Bounds on the spin states of a linear bridge between two e_g² ions

The cluster has five orbitals and six electrons, with model parameters in eV:
- ions A and B: orbitals z² and x²−y² at ε = −6, with x²−y² raised by 0.5; U = 6, J = 1
- ligand L: orbital z at ε = 0; no interaction
Each atom has Σ εᵢnᵢ + U Σ nᵢ↑nᵢ↓, plus Kanamori's (U − 5J/2)nᵢnⱼ − 2J Sᵢ·Sⱼ + J(c†ᵢ↑c†ᵢ↓cⱼ↓cⱼ↑ + h.c.) for each pair of its orbitals. The hopping −t Σσ (c†ᵢσ cⱼσ + h.c.) has t = 1.5 for A(z²)–L(z) and B(z²)–L(z).

E(S) is this finite model's lowest energy with total spin S, measured from −17 eV, the rounded minimum without hopping. Which spin is lowest, and how much of the Hilbert space does a proof need?

Bounds are rounded outwards (lower ones down, upper ones up, after a tiny safety margin that can shift even round values). Unless stated otherwise, differences and percentages come from the printed numbers, and those marked ≤ are rounded up.

Write n(s) for an atom with n electrons and spin s. The atomic multiplets used below are
- A and B: 1(1/2) at −5.5; 2(1) at −8.5; 2(0) at −6.5; 3(1/2) at −4.5
- L: 0 for any filling

Sort the states of spin S into classes by the multiplet on each atom, merging classes that differ by a symmetry of the bond pattern. If a state's parts have lengths xₖ, then ⟨H⟩ ≥ Σ fₖxₖ² − 2Σ τₖₗxₖxₗ, where fₖ is class k's atomic energy and τₖₗ, for l < k, is the norm of the hopping between two classes. So this comparison matrix's lowest eigenvalue bounds E(S) from below. H also conserves the parity of the electron count in each of {A(z²), L(z), B(z²)}, A(x²−y²) and B(x²−y²), so each parity sector can have its own matrix, and E(S) is at least the least of their bounds. Numerically a lowest state lies in (even, odd, odd) for S = 0, 1 and 2. There the matrix has six classes for S = 0, six classes for S = 1 and two classes for S = 2.

class | A L B | f | τ to earlier rows, S = 0 | τ to earlier rows, S = 1 | τ to earlier rows, S = 2 | x² at the bound, S = 0 | true weight
1 | 2(1) 2(0) 2(1) | 0 | – | – | – | 0.745 | 0.745
2 | 2(1) 2(0) 2(0) | 2 | no such state | – | no such state | – | –
3 | 2(0) 2(0) 2(0) | 4 | – | no such state | no such state | 0.0005 | 0.0005
4 | 3(1/2) 1(1/2) 2(1) | 4 | 2.12 to 1 | 2.12 to 1, 1.50 to 2 | 2.12 to 1 | 0.218 | 0.218
5 | 3(1/2) 1(1/2) 2(0) | 6 | 2.12 to 3 | 1.50 to 2 | no such state | 0.003 | 0.003
6 | 3(1/2) 2(0) 1(1/2) | 7 | 1.84 to 4, 1.06 to 5 | 1.84 to 4, 1.06 to 5 | no such state | 0.013 | 0.013
7 | 3(1/2) 0(0) 3(1/2) | 8 | 2.60 to 4, 1.50 to 5 | 2.60 to 4, 1.50 to 5 | no such state | 0.020 | 0.020

With their entries unrounded, the matrices' lowest eigenvalues are at least −1.1478, −1.3649 and −0.9155. Next, keep all states below a cut in f. Alone they give an upper bound. Keeping their coupling to the rest, whose own block is replaced by floors from its comparison matrix, gives a lower bound. For S = 0 the cuts keep 1, 1, 11 and 38 of 50 states. The last row is a verified diagonalization, and the others took 0.2 s in all.

method | E(0) | E(1) | E(2)
classes by charge alone | ≥ −2.076 | ≥ −1.733 | ≥ −0.916
classes by multiplet | ≥ −1.148 | ≥ −1.365 | ≥ −0.916
classes by multiplet and parity | ≥ −1.148 | ≥ −1.365 | ≥ −0.916
cut at 1 eV | [−1.148, 0.001] | [−1.365, 0.001] | [−0.916, 0.001]
cut at 3 eV | [−1.148, 0.001] | [−1.365, 0.001] | [−0.916, 0.001]
cut at 6 eV | [−1.148, −0.915] | [−1.092, −0.915] | [−0.916, −0.915]
cut at 10 eV | [−1.148, −1.147] | [−1.085, −1.084] | [−0.916, −0.915]
all states | [−1.1478, −1.1477] | [−1.0847, −1.0846] | [−0.9155, −0.9154]

For S = 0 the multiplet bound in the sector shown is tight to 10⁻⁶ eV before rounding. The ground state is a singlet, and the triplet is 63.0 to 63.2 meV higher. Given its upper bound, the rows down to the cut at 6 eV already exclude the other spins shown. Comparing the bounds by multiplet and parity with each other would wrongly favour S = 1. Successive intervals from S = 0 are in the ratio 1 : 2.68, where a Heisenberg coupling gives 1 : 2 and pure double exchange gives equal ones.

With every hopping scaled, the bound by multiplet and parity and a numerical eigenvector give these brackets.

factor | E(0) | E(1) | E(2) | width/|E(0)|
0.25 | [−0.07053, −0.07052] | [−0.0718, −0.0700] | [−0.06912, −0.06911] | ≤0.02%
0.5 | [−0.28418, −0.28417] | [−0.304, −0.277] | [−0.26385, −0.26384] | ≤0.01%
1.5 | [−2.52288, −2.52287] | [−3.080, −2.398] | [−1.75833, −1.75832] | ≤0.01%
2 | [−4.22853, −4.22852] | [−5.089, −4.100] | [−2.69042, −2.69041] | ≤0.01%